A two-dimensional donor with Rashba coupling, in a Zeeman field

In effective atomic units, H = ½p² + (σ_xp_y − σ_yp_x) − ½σ_z − 1/r, with Pauli matrices σ. Enclose E, the lowest level with J_z = L_z + σ_z/2 = 3/2, in the 2D continuum.

Bounds, including intermediate ones, are rounded outwards (lower ones down, upper ones up), and each ε up to which W ≥ 0 is proved is rounded down. Gaps and percentages come from the printed numbers.

Without the attraction, H₀ has the lowest band ½p² − √(p_y² + p_x² + 0.5²). At its minimum the spin makes an angle with the field whose cosine is 0.5, and the energy is E₀ = −1²/2 − 0.5²/2 = −0.625.

Absorbing the coupling into a matrix gauge field costs at most (1 + 1)/2, so the diamagnetic inequality gives E ≥ −2 − 1 − 0.5 = −3.5. Giving 0.205p² to the attraction puts its lowest level in this sector, n = 3/2, at −(2/9)/0.41. Then the band of H₀ − 0.205p² starts at −1²/1.18 − 0.59·0.5²/2 ≥ −0.9213. Together, E ≥ −1.4634. From above, the trial function r e^(−λr) with n, m, spin = 3/2, 1, ↑ has ⟨H⟩ = 0.5λ² − (2/3)λ − 0.5, and λ = 0.67 gives E ≤ −0.7222.

To prove E ≥ ε, show that H − ε has no negative eigenvalue. For a share t of the kinetic energy, write H − ε = [t(p² + λ²)/2 − 1/r] + W. The bracket is diagonal in the Sturmians, which are Coulomb functions with the common exponent λ and ⟨1/r⟩ = 1. Its entries are tλn − 1, with n = radial nodes + |m| + ½, so only the first few are negative. If W ≥ 0, then W ≥ WP(PWP)⁻¹PW for any projector P (Aronszajn), and with P on a few Sturmians that leaves a finite matrix. For one function φ, with w = ⟨s, Wφ⟩ on each Sturmian s, the determinant changes sign, so that one negative eigenvalue is lifted, if ⟨φ, Wφ⟩ + Σw²/(tλn − 1) < 0. Sturmians left out of a table have w = 0.

Take t = 0.38, λ = 1.5 and ε = −1.323. Then the band of H₀ − 0.19p² starts at −1²/1.24 − 0.62·0.5²/2 ≥ −0.88396. That is at least ε + tλ²/2 = −0.8955, so W ≥ 0. For the single Sturmian φ with n, m, spin = 3/2, 1, ↑,
  Wφ = [1.395/r + 0.198 + (σ_xp_y − σ_yp_x) − ½σ_z]φ.
The table has each operator's element between s and φ at λ = 1. By scaling, w is their sum with the weights 0.198/1.5 = 0.132, 1 and −0.5/1.5 ≈ −0.33333, plus 1.395 for s = φ.
s (n, m, spin) | overlap | σ_xp_y − σ_yp_x | σ_z | w | tλn − 1 | w²/(tλn − 1)
3/2, 1, ↑ | 3/2 | 0 | 3/2 | 1.0930 | −0.145 | −8.2390
5/2, 1, ↑ | −√3/2 | 0 | −√3/2 | 0.17436 | 0.425 | 0.071533
5/2, 2, ↓ | 0 | √3 | 0 | 1.7321 | 0.425 | 7.0592
The last column and ⟨φ, Wφ⟩ = 1.0930 add up to −0.015 < 0. That lifts the bracket's only negative entry, so E ≥ −1.323.

A mixture φ = Σ c·s does better, at t = 0.24, λ = 2 and ε = −1.243. Then the band of H₀ − 0.12p² starts at −1²/1.52 − 0.76·0.5²/2 ≥ −0.75290. That covers ε + tλ²/2 = −0.763. With ⟨X⟩ for ⟨s, Xφ⟩ at λ = 2,
  w = ⟨s, Wφ⟩ = 1.52·n·c − 0.757⟨1⟩ + ⟨σ_xp_y − σ_yp_x⟩ − 0.5⟨σ_z⟩.
s (n, m, spin) | c | ⟨1⟩ | ⟨σ_xp_y − σ_yp_x⟩ | ⟨σ_z⟩ | w | tλn − 1 | w²/(tλn − 1)
3/2, 1, ↑ | 15 | 13.415 | −12.124 | 13.415 | 5.213 | −0.28 | −97.05
5/2, 1, ↑ | −5 | −12.745 | 4.4721 | −12.745 | 1.493 | 0.2 | 11.15
5/2, 2, ↓ | −7 | −9.868 | 25.98 | 9.868 | 1.916 | 0.2 | 18.36
7/2, 1, ↑ | 0 | 3.5355 | 4.9497 | 3.5355 | 0.5056 | 0.68 | 0.38
7/2, 2, ↓ | 2 | 7.413 | −11.18 | −7.413 | −2.445 | 0.68 | 8.791
9/2, 1, ↑ | 0 | 0 | −2.449 | 0 | −2.449 | 1.16 | 5.170
9/2, 2, ↓ | 0 | −1.732 | 0 | 1.732 | 0.4451 | 1.16 | 0.17
Here Σ cw = 52.43 and the last column sums to −53.03. Their total is negative, so E ≥ −1.243.

Now P takes all Sturmians with n ≤ N. The upper bound is Rayleigh–Ritz's in the same shells, with its own λ, and both are checked in interval arithmetic.
N | functions | λ | t | lower | upper | gap/binding | seconds, given λ
3/2 | 1 | 1.6 | 0.355 | −1.319 | −0.72 | 0.98 | 0.01
5/2 | 3 | 1.5 | 0.35 | −1.250 | −1.208 | 0.069 | 0.008
7/2 | 5 | 1.7 | 0.3 | −1.2394 | −1.2288 | 0.017 | 0.009
11/2 | 9 | 1.7 | 0.3 | −1.235834 | −1.23549 | 5.6e-4 | 0.009
15/2 | 13 | 1.7 | 0.3 | −1.2357492 | −1.2357412 | 1.3e-5 | 0.009
21/2 | 19 | 1.5 | 0.34 | −1.235746891 | −1.235746868 | 3.8e-8 | 0.009
The binding energy obeys 0.610746868 ≤ E₀ − E ≤ 0.610746891, and relative gaps use its lower end. The earlier lower bounds fall short of the best upper one by 371% (diamagnetic inequality), 37% (shared kinetic energy), 14% (one-function projection) and 1.2% (mixture).

Perturbation theory from −2/9 adds −0.5 at first order, and −2 (|m| = 2) at second order. Its total, −2.72, is below the best lower bound by 243% of the binding energy.

At N = 15/2 and λ = 1.7, a small t leaves more Sturmians with tλn < 1, and a large t makes W ≥ 0 fail sooner:
t | 1/(tλ) | W ≥ 0 is proved up to ε = | lower
0.03 | 19.6 | −0.6801 | none found
0.07 | 8.40 | −0.7551 | none found
0.2 | 2.94 | −1.0140 | −1.235759
0.3 | 1.96 | −1.2353 | −1.2357492
0.59 | 0.997 | −2.1234 | −2.124

The best Ritz function's moments (uncertified), with the first trial's in brackets, are ⟨1/r⟩ ≈ 0.816 (0.447), ⟨r⟩ ≈ 1.52 (2.99), ⟨σ_xp_y − σ_yp_x⟩ ≈ −1.18 (0) and ⟨σ_z⟩ ≈ 0.476 (1.00). The weights of abs(m) = 1 and 2 are 0.7382 and 0.2618.

Other levels, bounded the same way:
sector | level | lower | upper | level − E ≥ | ≤
J_z = 1/2 | 1 | −3.22078 | −3.22077 | −1.98504 | −1.98502
J_z = −1/2 | 1 | −2.61894 | −2.61891 | −1.38320 | −1.38316
J_z = −3/2 | 1 | −1.11635 | −1.11634 | 0.11939 | 0.11941

The sector's lowest level of H + gσ_z is concave in g, and its slope is the mean ⟨σ_z⟩. So the chords between lower bounds at ±g and E ≤ −1.235746868 enclose that mean.
g | lower at g | lower at −g | mean ≥ | ≤
0.1 | −1.191181422 | −1.286301202 | 0.445 | 0.506
0.01 | −1.231013138 | −1.240540557 | 0.4733 | 0.4794
0.002 | −1.234795332 | −1.236700846 | 0.4757 | 0.4770